H in a harmonic well, m = 1, odd in z: a lower bound from the local energy, built term by term

An electron moves at distance r from a charge 1 fixed at the origin, and at distance ρ from the z axis. A harmonic trap centred on the origin has frequency 0.02 along z and 0 across. E is the lowest level with angular momentum 1 about the z axis that is odd in z. In atomic units
  H = −∇²/2 + V, with V = z²/5000 − 1/r.
A large variational calculation gives E ≈ −0.0468836 (computed), and the continuum for this symmetry starts at 0.03. The task is to prove a lower bound without a basis set.

The configurations are 0 ≤ ρ ≤ r, and V = −1/r + r²/5000 − ρ²/5000. The lowest state is unique and has no nodes beyond those that its symmetry forces, so it is χ times a function of r and ρ, where χ = (x + iy)z. As ∇²χ = 0, ∇²(χf) = χΔf, where Δf = ∇²f + 2∇χ·∇f/χ. Then
  |∇r|² = 1, |∇ρ|² = 1, ∇r·∇ρ = ρ/r, Δr = 6/r, Δρ = 3/ρ.

The local energy of φ = χ exp(−S) is
  W = Hφ/φ = V + ΔS/2 − |∇S|²/2.
For any state ψ of this form, integration by parts gives ⟨ψ|H − W|ψ⟩ = ∫|∇ψ − ψ∇φ/φ|²/2 ≥ 0, so E ≥ inf W (Barta's inequality). Here S must be finite inside the region. It may have cusps, but no kink across a surface, which would add a delta function to W. W is concave in the coefficients of S, so optimizing them is a convex problem with one constraint for each configuration, and only a few constraints are active. Adding a multiple of f to S changes W at the rate Δf/2 − ∇S·∇f. It can raise the best bound by at most its coefficient times the sum of these rates, weighted by the active constraints' Lagrange multipliers. Limits are for ε → 0⁺. Where W diverges, the constraint is that its leading coefficient is not negative, and the rates are those of that coefficient. The rates use the printed coefficients. Multipliers and optimized values are only computed. The multipliers add up to 1, apart from those where W diverges, and negligible ones are left out. “Proved” means that W ≥ the bound, with its denominators cleared, was verified rigorously for all configurations by Bernstein subdivision. Proved bounds are rounded down, and the gaps and their percentages come from the bounds and E as printed.

Start with S = αr, for which
  W = (3α − 1)/r − α²/2 + r²/5000 − ρ²/5000.
With α = 0.334, E ≥ −0.0558 is proved, which leaves a gap of 0.0089 to the computed E.
At the optimum, the active constraints are:
  (1) r = 10, ρ = 10 (perpendicular to the axis): W = −0.5α² + 0.3α − 0.1, multiplier 1
  (2) r = ε, ρ = 0 (at the origin, along the axis): εW → 3α − 1, multiplier 0.011
Constraint (1) lies on r = ρ, where
  W = (3α − 1)/ρ − α²/2.

Each new term comes from a scan of simple ones, with constants sized from the variational wave function. Every candidate in turn is added, with all the coefficients roughly optimized, and one is picked by how much of the gap it closes, with a penalty for a long Δf. The other candidates shown are sampled afterwards, favouring those that gain, but leaving out any that beat it or nearly tie. Pairs of the candidates shown are tried too, though some may be skipped. A pair is kept only if it looks clearly better than those tried that include the term picked and have no tiny coefficient. The search also tries dropping a term that it added earlier, or changing any constant in it. These tries are reported only when they are adopted.

Round 1. About 70 candidates are tried for a term βf, including these:
  f = r(r² − ρ²)/(10 + r), Δf = 16r/(10 + r) − 10ρ²/(r(10 + r)) − 12r²/(10 + r)² + 12ρ²/(10 + r)² + 2r³/(10 + r)³ − 2rρ²/(10 + r)³.
  f = ρ²/(r(10 + r)), Δf = 8/(r(10 + r)) − 8ρ²/(r³(10 + r)) − 8ρ²/(r²(10 + r)²) + 2ρ²/(r(10 + r)³).
  f = ρ²/(r(3 + r)), Δf = 8/(r(3 + r)) − 8ρ²/(r³(3 + r)) − 8ρ²/(r²(3 + r)²) + 2ρ²/(r(3 + r)³).
  f = ρ², Δf = 8. It makes ε²W → −2β² at r = 1/ε, ρ = 1/ε, so β = 0.
  f = ρ³/(10 + r)², Δf = 15ρ/(10 + r)² − 24ρ³/(r(10 + r)³) + 6ρ³/(10 + r)⁴.
One more from the sample is left out, because its weighted sum of rates is unreliable.
With all the coefficients optimized again:
  f | rates at (1), (2) | weighted sum | best β | bound
  r(r² − ρ²)/(10 + r) | 1.5, 0 | 1.5 | 0.0056 | −0.0477
  ρ²/(r(10 + r)) | −0.017, 0.4 | −0.013 | no gain (meaning under about 1% of what is left to gain)
  ρ²/(r(3 + r)) | −0.025, 1.3 | −0.011 | no gain
  ρ³/(10 + r)² | −0.11, 0 | −0.11 | −0.060 | −0.0508
Keep r(r² − ρ²)/(10 + r), so that S = αr + βr(r² − ρ²)/(10 + r).
With β = 0.0056 and α = 0.343, E ≥ −0.04777 is proved, which leaves a gap of 0.00089.
At the optimum, the active constraints are:
  (1) r = 7.5, ρ = 7.5 (perpendicular to the axis): W = −α²/2 + 2α/5 + 9β/7 − 2/15, multiplier 0.66
  (2) r = 9.9, ρ = 0 (along the axis): multiplier 0.34
Constraint (2) lies on ρ = 0, where
  W = (3α − 1)/r + r²/5000 + 8βr/(10 + r) − 6βr²/(10 + r)² + βr³/(10 + r)³ − (α + 3βr²/(10 + r) − βr³/(10 + r)²)²/2.

Round 2. About 70 candidates are tried for a term γf, including these:
  f = ρ²/(200 + ρ²), Δf = 320000/(200 + ρ²)³.
  f = (r² − ρ²)²/(3 + r)³, Δf = 2(90r − 3r² + 63ρ² − 5r³ + 15rρ²)(r² − ρ²)/(r(3 + r)⁵).
  f = r², Δf = 14. It makes ε²W → −2γ² at r = 1/ε, ρ = 1/ε, so γ = 0.
  f = ρ²/(100 + r²), Δf = 8/(100 + r²) − 22ρ²/(100 + r²)² + 8r²ρ²/(100 + r²)³.
  f = r/(200 + ρ²), Δf = 6/(r(200 + ρ²)) − 8r/(200 + ρ²)² − 4ρ²/(r(200 + ρ²)²) + 8rρ²/(200 + ρ²)³.
  f = ρ²/(30 + r²), Δf = 8/(30 + r²) − 22ρ²/(30 + r²)² + 8r²ρ²/(30 + r²)³.
With all the coefficients optimized again:
  f | rates at (1), (2) | weighted sum | best γ | bound
  ρ²/(200 + ρ²) | −0.0062, 0.02 | 0.0027 | 0.046 | −0.04765
  (r² − ρ²)²/(3 + r)³ | 0, −0.43 | −0.15 | −0.0032 | −0.04748
  ρ²/(100 + r²) | −0.018, 0.020 | −0.0051 | −0.021 | −0.04768
  r/(200 + ρ²) | 0.00023, −0.0015 | −0.00036 | −1.7 | −0.04732
  ρ²/(30 + r²) | −0.038, 0.031 | −0.015 | −0.012 | −0.04764
Keep r/(200 + ρ²), so that S = αr + βr(r² − ρ²)/(10 + r) + γr/(200 + ρ²).
With γ = −1.7, β = 0.00605 and α = 0.348, E ≥ −0.04733 is proved, which leaves a gap of 0.00045.
At the optimum, the active constraints are:
  (1) r = 11.3, ρ = 8.3 (at 47° to the axis): multiplier 0.59
  (2) r = 5.8, ρ = 5.8 (perpendicular to the axis): multiplier 0.41

Round 3. About 70 candidates are tried for a term δf, including these:
  f = ρ²/(30 + r²).
  f = ρ². It makes ε²W → −2δ² at r = 1/ε, ρ = 1/ε, so δ = 0.
  f = (r² − ρ²)/(3 + r)², Δf = 6/(3 + r)² − 20r/(3 + r)³ + 20ρ²/(r(3 + r)³) + 6r²/(3 + r)⁴ − 6ρ²/(3 + r)⁴.
  f = ρ⁶/r⁵, Δf = 48ρ⁴/r⁵ − 60ρ⁶/r⁷.
With all the coefficients optimized again:
  f | rates at (1), (2) | weighted sum | best δ | bound
  ρ²/(30 + r²) | 0.00055, −0.040 | −0.016 | −0.020 | −0.04716
  (r² − ρ²)/(3 + r)² | −0.0049, 0.039 | 0.013 | 0.020 | −0.04710
  ρ⁶/r⁵ | 0.17, −1.4 | −0.47 | −0.00035 | −0.04722
Keep (r² − ρ²)/(3 + r)², so that S = αr + βr(r² − ρ²)/(10 + r) + γr/(200 + ρ²) + δ(r² − ρ²)/(3 + r)².
With δ = 0.02, γ = −2, β = 0.006 and α = 0.3464, E ≥ −0.04711 is proved, which leaves a gap of 0.00023.
At the optimum, the active constraints are:
  (1) r = 10.1, ρ = 7.7 (at 50° to the axis): multiplier 0.85
  (2) r = 4.5, ρ = 4.5 (perpendicular to the axis): multiplier 0.1
  (3) r = 3, ρ = 0 (along the axis): multiplier 0.05

Round 4. About 70 candidates are tried for a term ηf, including these:
  f = (r² − ρ²)²/(30 + r)², Δf = 2(9000r + 180r² + 420ρ² − r³ + 11rρ²)(r² − ρ²)/(r(30 + r)⁴).
  f = ρ²/(3 + r)², Δf = 8/(3 + r)² − 20ρ²/(r(3 + r)³) + 6ρ²/(3 + r)⁴.
  f = (r² − ρ²)²/(30 + r)³, Δf = 10(1800r − 6r² + 126ρ² − r³ + 3rρ²)(r² − ρ²)/(r(30 + r)⁵).
  f = (r² − ρ²)/(30 + r), Δf = 6/(30 + r) − 10r/(30 + r)² + 10ρ²/(r(30 + r)²) + 2r²/(30 + r)³ − 2ρ²/(30 + r)³.
  f = ρ²/(10 + r)², Δf = 8/(10 + r)² − 20ρ²/(r(10 + r)³) + 6ρ²/(10 + r)⁴.
With all the coefficients optimized again:
  f | rates at (1), (2), (3) | weighted sum | best η | bound
  (r² − ρ²)²/(30 + r)² | 0.067, 0, 0.039 | 0.059 | 0.00089 | −0.047063
  ρ²/(3 + r)² | −0.00099, −0.038, 0.11 | 0.00086 | 0.044 | −0.047090
  (r² − ρ²)²/(30 + r)³ | 0.0015, 0, 0.0011 | 0.0013 | 0.033 | −0.047068
  (r² − ρ²)/(30 + r) | −0.0137, 0.0870, 0.0167 | −0.0021 | −0.012 | −0.047088
  ρ²/(10 + r)² | −0.000954, −0.00437, 0.0237 | −0.000063 | no gain
Keep (r² − ρ²)²/(30 + r)², so that S = αr + βr(r² − ρ²)/(10 + r) + γr/(200 + ρ²) + δ(r² − ρ²)/(3 + r)² + η(r² − ρ²)²/(30 + r)².
With η = 0.0009, δ = 0.021, γ = −2, β = 0.00591 and α = 0.34663, E ≥ −0.047069 is proved, which leaves a gap of 0.00019.
At the optimum, the active constraints are:
  (1) r = 10.3, ρ = 6.9 (at 42° to the axis): multiplier 0.61
  (2) r = 12, ρ = 12 (perpendicular to the axis): multiplier 0.18
  (3) r = 5, ρ = 5 (perpendicular to the axis): multiplier 0.15
  (4) r = 3, ρ = 0 (along the axis): multiplier 0.06

Round 5. About 70 candidates are tried for a term ζf, including these:
  f = ρ⁴/(10 + r)⁴, Δf = 24ρ²/(10 + r)⁴ − 56ρ⁴/(r(10 + r)⁵) + 20ρ⁴/(10 + r)⁶.
  f = ln(30 + r² − ρ²), Δf = 6/(30 + r² − ρ²) − 4r²/(30 + r² − ρ²)² + 4ρ²/(30 + r² − ρ²)².
  f = (r² − ρ²)²/(10 + r)², Δf = 2(1000r + 60r² + 140ρ² − r³ + 11rρ²)(r² − ρ²)/(r(10 + r)⁴).
  f = ln(2 + ρ), Δf = 3/(ρ(2 + ρ)) − 1/(2 + ρ)². It makes εW → 3ζ/4 at r = 10 + ε, ρ = ε, so ζ ≥ 0.
  f = ρ⁶/r⁵.
With all the coefficients optimized again:
  f | rates at (1), (2), (3), (4) | weighted sum | best ζ | bound
  ρ⁴/(10 + r)⁴ | 0.0011, −0.0048, −0.00037, 0 | −0.00025 | −0.11 | −0.047045
  ln(30 + r² − ρ²) | −0.034, 0.1, 0.1, 0.011 | 0.013 | 0.0048 | −0.047035
  (r² − ρ²)²/(10 + r)² | −0.087, 0, 0, 0.17 | −0.043 | −0.0011 | −0.047017
  ln(2 + ρ) | −0.0084, −0.018, −0.016, +∞ | +∞ | 0.00081 | −0.047056
  ρ⁶/r⁵ | 0.19, −0.85, −1.5, 0 | −0.26 | −0.000070 | −0.047050
Keep (r² − ρ²)²/(10 + r)², so that S = αr + βr(r² − ρ²)/(10 + r) + γr/(200 + ρ²) + δ(r² − ρ²)/(3 + r)² + η(r² − ρ²)²/(30 + r)² + ζ(r² − ρ²)²/(10 + r)².
With ζ = −0.00107, η = 0.0051, δ = 0.0215, γ = −2, β = 0.00593 and α = 0.34673, E ≥ −0.047021 is proved, which leaves a gap of 0.00014.

In all, S = 0.34673r + 0.00593r(r² − ρ²)/(10 + r) − 2r/(200 + ρ²) + 0.0215(r² − ρ²)/(3 + r)² + 0.0051(r² − ρ²)²/(30 + r)² − 0.00107(r² − ρ²)²/(10 + r)²
gives E ≥ −0.047021. The gap is 1.5% of the first one, and 0.18% of the binding energy. Optimized, all the terms give −0.047017, and leaving out one that was added earlier would give:
  without r(r² − ρ²)/(10 + r): −0.0521
  without r/(200 + ρ²): −0.04745
  without (r² − ρ²)/(3 + r)²: −0.04728
  without (r² − ρ²)²/(30 + r)²: −0.047072